Relaxation rate of a birth–death process with inflow

A count n = 0, 1, 2, … rises by one at rate b(n) = 4 (inflow) and falls by one at rate d(n) = 0.5n + 6 min(n, 2) (decay + service). Bound the generator's gap Δ, with no cut-off on n.

Bounds are rounded outwards (lower ones down, upper ones up), and the constant B in Hardy's inequality is rounded up. Percentages come from the printed bounds.

For any observable f, the differences f(n+1) − f(n) decay under a tridiagonal matrix whose row n is −d(n), a(n) = b(n) + d(n+1), −b(n+1). Constants drop out, so its lowest level is Δ. A positive trial vector with successive ratios v(n) gives Chen's Barta-type bound Δ ≥ inf κ(n), κ = a(n) − d(n)/v(n−1) − b(n+1)v(n).
With v = 1, κ = 0.5 for n ≥ 2, and runs 6.5, 6.5, 0.5, 0.5, 0.5, 0.5, …. Its least value is at n = 2, so Δ ≥ 1/2.
With v = 7/4, κ = (3n + 37)/14 for n ≥ 2, and runs 3.5, 44/7, 43/14, 23/7, 3.5, 26/7, …. Its least value is at n = 2, so Δ ≥ 43/14.

From π(n+1)/π(n) = b(n)/d(n+1), the equilibrium π runs 0.531, 0.327, 0.101, 0.030, 0.0085, 0.0023, …, with median 0. Hardy's inequality gives Δ ≥ 1/(4B), where B is the largest product of a tail's probability and the resistance Σ1/(πb) between it and the median. From the unrounded π, the largest is 0.469 × 0.471 for n ≥ 1. So Δ ≥ 1/(4 × 0.221) ≥ 1.13.

To force κ ≥ x, take p(n) = b(n+1)v(n) from the pivots p(n) = a(n) − x − b(n)d(n)/p(n−1):
n | b | d | a | p at x = 3.95, rounded down | at 3.96, up
0 | 4 | 0 | 10.5 | 6.55 | 6.54
1 | 4 | 6.5 | 17 | 9.08 | 9.07
2 | 4 | 13 | 17.5 | 7.82 | 7.81
3 | 4 | 13.5 | 18 | 7.14 | 7.13
4 | 4 | 14 | 18.5 | 6.7 | 6.69
5 | 4 | 14.5 | 19 | 6.39 | 6.38
6 | 4 | 15 | 19.5 | 6.16 | 6.14
7 | 4 | 15.5 | 20 | 5.98 | 5.95
8 | 4 | 16 | 20.5 | 5.84 | 5.79
9 | 4 | 16.5 | 21 | 5.74 | 5.65
10 | 4 | 17 | 21.5 | 5.7 | 5.51
11 | 4 | 17.5 | 22 | 5.76 | 5.34
12 | 4 | 18 | 22.5 | – | 5.06
13 | 4 | 18.5 | 23 | – | 4.42
14 | 4 | 19 | 23.5 | – | 2.35
15 | 4 | 19.5 | 24 | – | −13.1
As p(11) ≥ (7/5)b(12), continue with v = 7/5. Then κ(12 + j) − 3.95 ≥ (20j + 13)/140 ≥ 0, so Δ ≥ 3.95. The pivot −13.1 shows that a finite block has a level at or below 3.96, so Δ ≤ 3.96.

The same two tests, with x optimized:
pivots kept | tail v | Δ ≥ | Δ ≤ | width over the best upper bound | seconds
3 | 11/6 | 3.30 | 6.26 | 75% | 0.02
5 | 13/7 | 3.75 | 4.80 | 27% | 0.02
8 | 14/9 | 3.939 | 4.12 | 4.6% | 0.02
10 | 13/9 | 3.9529 | 3.998 | 1.1% | 0.02
13 | 11/8 | 3.95449 | 3.9587 | 0.11% | 0.02
15 | 4/3 | 3.95462 | 3.95527 | 0.016% | 0.02
18 | 9/7 | 3.95463 | 3.95467 | 0.0010% | 0.02

So 3.95463 ≤ Δ ≤ 3.95467, a width of 0.0010% of the upper bound. Hardy reaches 29% of that bound, and v = 7/4 reaches 78%. The test function n has ⟨b⟩/Var n ≈ 4.00/0.779, about 1.30 times that bound (uncertified).